Bazley against Temple for masses 3, 1 and 200 and charges −3/4, −1 and 10

In the 3D continuum (ħ = 1), three particles with masses 3, 1 and 200 and charges −3/4, −1 and 10 have
H = p₁²/6 + p₂²/2 + p₃²/400 + 3/(4r₁₂) − 15/(2r₁₃) − 10/r₂₃.
E is the bottom of the spectrum at zero total momentum.

Final and intermediate bounds are rounded outwards (lower ones down, upper ones up), with the masses around a fixed centre rounded up. Gaps come from the printed bounds.

1. Bazley's projection. Since p₃² = (p₁ + p₂)² = p₁²/2 − p₂² + 2((1/2)p₁ + p₂)², the kinetic energy is at least that of masses 2.98 and 1.01 around a fixed centre. Without 3/(4r₁₂) the ground state is exp(−22.35r₁₃ − 10.1r₂₃), at −1341/16 − 101/2 = −2149/16, and the next level is 303/8 higher. That alone gives E ≥ −134.313. The bare ground state has ⟨r₁₂⟩ = 3/44.7 + 3/20.2 − (3·22.35² + 7·22.35·10.1 + 3·10.1²)/(2·32.45³) ≤ 0.1662, so by Cauchy–Schwarz 3/(4r₁₂) is at least (3/4)/0.1662 times its projector. That lifts this one state and leaves the next level where it is.
E ≥ −2149/16 + min((3/4)/0.1662, 303/8) ≥ −129.800. It also shows that H's second level is at least −96.438.

2. Unscreened exponents. For ψ = exp(−22.2r₁₃ − 9.95r₂₃),
Hψ/ψ = −133.12085625 + 0.011/r₁₃ − 0.00025/r₂₃ + 3/(4r₁₂) − 1.10445·cos θ, with θ the angle at 3.
1/r₁₃ has mean and standard deviation 22.2, and 1/r₂₃ has 9.95; cos θ has mean 0 and variance 1/3. These are independent. Particle 2's cloud has the potential 1/r − (9.95 + 1/r)e^(−19.9r), and ⟨1/r₁₂²⟩ = ∫k dk/((1 + k²/1971.36)(1 + k²/396.01))².
⟨1/r₁₂⟩ = 22.2·9.95·(22.2² + 3·22.2·9.95 + 9.95²)/32.15³ ≈ 8.338888
⟨1/r₁₂²⟩ = 2·220.89²·591.8425/393.8375² − 8·220.89⁴·ln(22.2/9.95)/393.8375³ ≈ 122.1458, so Var(1/r₁₂) ≈ 52.609
⟨1/(r₁₂r₁₃)⟩ = 22.2²·9.95·42.1/32.15² ≈ 199.7327, so their covariance is about 14.609
⟨1/(r₁₂r₂₃)⟩ = 9.95²·22.2·54.35/32.15² ≈ 115.5678, so their covariance is about 32.596
⟨cos θ/r₁₂⟩ = 220.89²/32.15³ ≈ 1.4683
H's mean is −133.12085625 + 0.011·22.2 − 0.00025·9.95 + (3/4)·8.338888, between −126.625 and −126.624, so E ≤ −126.624. Its variance, about (0.011·22.2)² + (0.00025·9.95)² + 1.10445²/3 + (9/16)·52.609 + 0.0165·14.609 − 0.000375·32.596 − 1.656675·1.4683, is at most 27.86.
Temple's inequality, mean − variance/(second level − mean), gives E ≥ −126.625 − 27.86/(126.624 − 96.438) ≥ −127.548.

3. Screened exponents. For ψ = exp(−22r₁₃ − 9.5r₂₃),
Hψ/ψ = −610691/4800 − 17/(300r₁₃) − 0.4525/r₂₃ + 3/(4r₁₂) − 1.045·cos θ.
1/r₁₃ has mean and standard deviation 22, and 1/r₂₃ has 9.5.
⟨1/r₁₂⟩ = 22·9.5·(22² + 3·22·9.5 + 9.5²)/31.5³ ≈ 8.032450
⟨1/r₁₂²⟩ = 2·209²·574.25/393.75² − 8·209⁴·ln(22/9.5)/393.75³ ≈ 113.6074, so Var(1/r₁₂) ≈ 49.087
⟨1/(r₁₂r₁₃)⟩ = 22²·9.5·41/31.5² ≈ 189.9904, so their covariance is about 13.277
⟨1/(r₁₂r₂₃)⟩ = 9.5²·22·53.5/31.5² ≈ 107.0539, so their covariance is about 30.746
⟨cos θ/r₁₂⟩ = 209²/31.5³ ≈ 1.3975
H's mean is −610691/4800 − (17/300)·22 − 0.4525·9.5 + (3/4)·8.032450, between −126.749 and −126.748, so E ≤ −126.748. Its variance, about ((17/300)·22)² + (0.4525·9.5)² + 1.045²/3 + (9/16)·49.087 − 0.085·13.277 − 0.67875·30.746 − 1.5675·1.3975, is at most 23.83.
Temple's inequality gives E ≥ −126.749 − 23.83/(126.748 − 96.438) ≥ −127.536.

4. Retuned exponents, aimed at Temple's bound. For ψ = exp(−22.1r₁₃ − 9.7r₂₃),
Hψ/ψ = −311767/2400 − 137/(6000r₁₃) − 0.2515/r₂₃ + 3/(4r₁₂) − 1.07185·cos θ.
1/r₁₃ has mean and standard deviation 22.1, and 1/r₂₃ has 9.7.
⟨1/r₁₂⟩ = 22.1·9.7·(22.1² + 3·22.1·9.7 + 9.7²)/31.8³ ≈ 8.17024
⟨1/r₁₂²⟩ = 2·214.37²·582.5/394.32² − 8·214.37⁴·ln(22.1/9.7)/394.32³ ≈ 117.414, so Var(1/r₁₂) ≈ 50.661
⟨1/(r₁₂r₁₃)⟩ = 22.1²·9.7·41.5/31.8² ≈ 194.424, so their covariance is about 13.862
⟨1/(r₁₂r₂₃)⟩ = 9.7²·22.1·53.9/31.8² ≈ 110.833, so their covariance is about 31.582
⟨cos θ/r₁₂⟩ = 214.37²/31.8³ ≈ 1.4290
H's mean is −311767/2400 − (137/6000)·22.1 − 0.2515·9.7 + (3/4)·8.17024, between −126.720 and −126.719, so E ≤ −126.719. Its variance, about ((137/6000)·22.1)² + (0.2515·9.7)² + 1.07185²/3 + (9/16)·50.661 − 0.03425·13.862 − 0.37725·31.582 − 1.607775·1.4290, is at most 20.40.
Temple's inequality gives E ≥ −126.720 − 20.40/(126.719 − 96.438) ≥ −127.394.

Result: −127.394 ≤ E ≤ −126.748. Relative to the trial state's total binding, 126.748, the gaps are 6.0% (no repulsion), 2.4% (Bazley), 0.63% (Temple, unscreened exponents), 0.62% (Temple, screened exponents) and 0.51% (Temple, retuned exponents). A large basis gives −126.775 (uncertified), 0.619 above the lower bound and 0.027 below the upper. By Eckart's inequality, the ground state's weight in exp(−22r₁₃ − 9.5r₂₃) is at least (126.748 − 96.438)/(127.394 − 96.438) ≥ 0.979.

Second case. Three particles with masses 3, 1 and 200 and charges −1, −1 and 20 have
H = p₁²/6 + p₂²/2 + p₃²/400 + 1/r₁₂ − 20/r₁₃ − 20/r₂₃.

1. Bazley's projection. Since p₃² = (p₁ + p₂)² = 2p₁²/3 − 2p₂² + 3((1/3)p₁ + p₂)², the kinetic energy is at least that of masses 2.98 and 1.02 around a fixed centre. Without 1/r₁₂ the ground state is exp(−59.6r₁₃ − 20.4r₂₃), at −596 − 204 = −800, and the next level is 153 higher. That alone gives E ≥ −800. The bare ground state has ⟨r₁₂⟩ = 3/119.2 + 3/40.8 − (3·59.6² + 7·59.6·20.4 + 3·20.4²)/(2·80³) ≤ 0.07876, so by Cauchy–Schwarz 1/r₁₂ is at least 1/0.07876 times its projector.
E ≥ −800 + min(1/0.07876, 153) ≥ −787.31. It also shows that H's second level is at least −647.

2. Unscreened exponents. For ψ = exp(−59.1r₁₃ − 19.9r₂₃),
Hψ/ψ = −789.86205 − 0.0045/r₁₃ − 0.0005/r₂₃ + 1/r₁₂ − 5.88045·cos θ, with θ the angle at 3.
1/r₁₃ has mean and standard deviation 59.1, and 1/r₂₃ has 19.9; cos θ has mean 0 and variance 1/3. These are independent. Particle 2's cloud has the potential 1/r − (19.9 + 1/r)e^(−39.8r), and ⟨1/r₁₂²⟩ = ∫k dk/((1 + k²/13971.24)(1 + k²/1584.04))².
⟨1/r₁₂⟩ = 59.1·19.9·(59.1² + 3·59.1·19.9 + 19.9²)/79³ ≈ 17.69265
⟨1/r₁₂²⟩ = 2·1176.09²·3888.82/3096.8² − 8·1176.09⁴·ln(59.1/19.9)/3096.8³ ≈ 560.7892, so Var(1/r₁₂) ≈ 247.76
⟨1/(r₁₂r₁₃)⟩ = 59.1²·19.9·98.9/79² ≈ 1101.464, so their covariance is about 55.828
⟨1/(r₁₂r₂₃)⟩ = 19.9²·59.1·138.1/79² ≈ 517.8848, so their covariance is about 165.80
⟨cos θ/r₁₂⟩ = 1176.09²/79³ ≈ 2.8054
H's mean is −789.86205 − 0.0045·59.1 − 0.0005·19.9 + 17.69265, between −772.45 and −772.44, so E ≤ −772.44. Its variance, about (0.0045·59.1)² + (0.0005·19.9)² + 5.88045²/3 + 247.76 − 0.009·55.828 − 0.001·165.80 − 11.7609·2.8054, is at most 225.7.
Temple's inequality, mean − variance/(second level − mean), gives E ≥ −772.45 − 225.7/(772.44 − 647) ≥ −774.25.

3. Screened exponents. For ψ = exp(−59r₁₃ − 19r₂₃),
Hψ/ψ = −462163/600 − 23/(600r₁₃) − 0.905/r₂₃ + 1/r₁₂ − 5.605·cos θ.
1/r₁₃ has mean and standard deviation 59, and 1/r₂₃ has 19.
⟨1/r₁₂⟩ = 59·19·(59² + 3·59·19 + 19²)/78³ ≈ 17.01985
⟨1/r₁₂²⟩ = 2·1121²·3842/3120² − 8·1121⁴·ln(59/19)/3120³ ≈ 520.6286, so Var(1/r₁₂) ≈ 230.95
⟨1/(r₁₂r₁₃)⟩ = 59²·19·97/78² ≈ 1054.484, so their covariance is about 50.313
⟨1/(r₁₂r₂₃)⟩ = 19²·59·137/78² ≈ 479.6126, so their covariance is about 156.24
⟨cos θ/r₁₂⟩ = 1121²/78³ ≈ 2.6481
H's mean is −462163/600 − (23/600)·59 − 0.905·19 + 17.01985, between −772.71 and −772.70, so E ≤ −772.70. Its variance, about ((23/600)·59)² + (0.905·19)² + 5.605²/3 + 230.95 − (23/300)·50.313 − 1.81·156.24 − 11.21·2.6481, is at most 225.9.
Temple's inequality gives E ≥ −772.71 − 225.9/(772.70 − 647) ≥ −774.51.

4. Retuned exponents, aimed at Temple's bound. For ψ = exp(−59r₁₃ − 19.5r₂₃),
Hψ/ψ = −748747/960 − 23/(600r₁₃) − 0.4025/r₂₃ + 1/r₁₂ − 5.7525·cos θ.
1/r₁₃ has mean and standard deviation 59, and 1/r₂₃ has 19.5.
⟨1/r₁₂⟩ = 59·19.5·(59² + 3·59·19.5 + 19.5²)/78.5³ ≈ 17.3924
⟨1/r₁₂²⟩ = 2·1150.5²·3861.25/3100.75² − 8·1150.5⁴·ln(59/19.5)/3100.75³ ≈ 542.644, so Var(1/r₁₂) ≈ 240.15
⟨1/(r₁₂r₁₃)⟩ = 59²·19.5·98/78.5² ≈ 1079.51, so their covariance is about 53.358
⟨1/(r₁₂r₂₃)⟩ = 19.5²·59·137.5/78.5² ≈ 500.593, so their covariance is about 161.44
⟨cos θ/r₁₂⟩ = 1150.5²/78.5³ ≈ 2.7363
H's mean is −748747/960 − (23/600)·59 − 0.4025·19.5 + 17.3924, between −772.67 and −772.66, so E ≤ −772.66. Its variance, about ((23/600)·59)² + (0.4025·19.5)² + 5.7525²/3 + 240.15 − (23/300)·53.358 − 0.805·161.44 − 11.505·2.7363, is at most 152.4.
Temple's inequality gives E ≥ −772.67 − 152.4/(772.66 − 647) ≥ −773.89.

Result: −773.89 ≤ E ≤ −772.70. Relative to the trial state's total binding, 772.70, the gaps are 3.5% (no repulsion), 1.9% (Bazley), 0.20% (Temple, unscreened exponents), 0.23% (Temple, screened exponents) and 0.15% (Temple, retuned exponents). A large basis gives −772.75 (uncertified). By Eckart's inequality, the ground state's weight in exp(−59r₁₃ − 19r₂₃) is at least (772.70 − 647)/(773.89 − 647) ≥ 0.9906.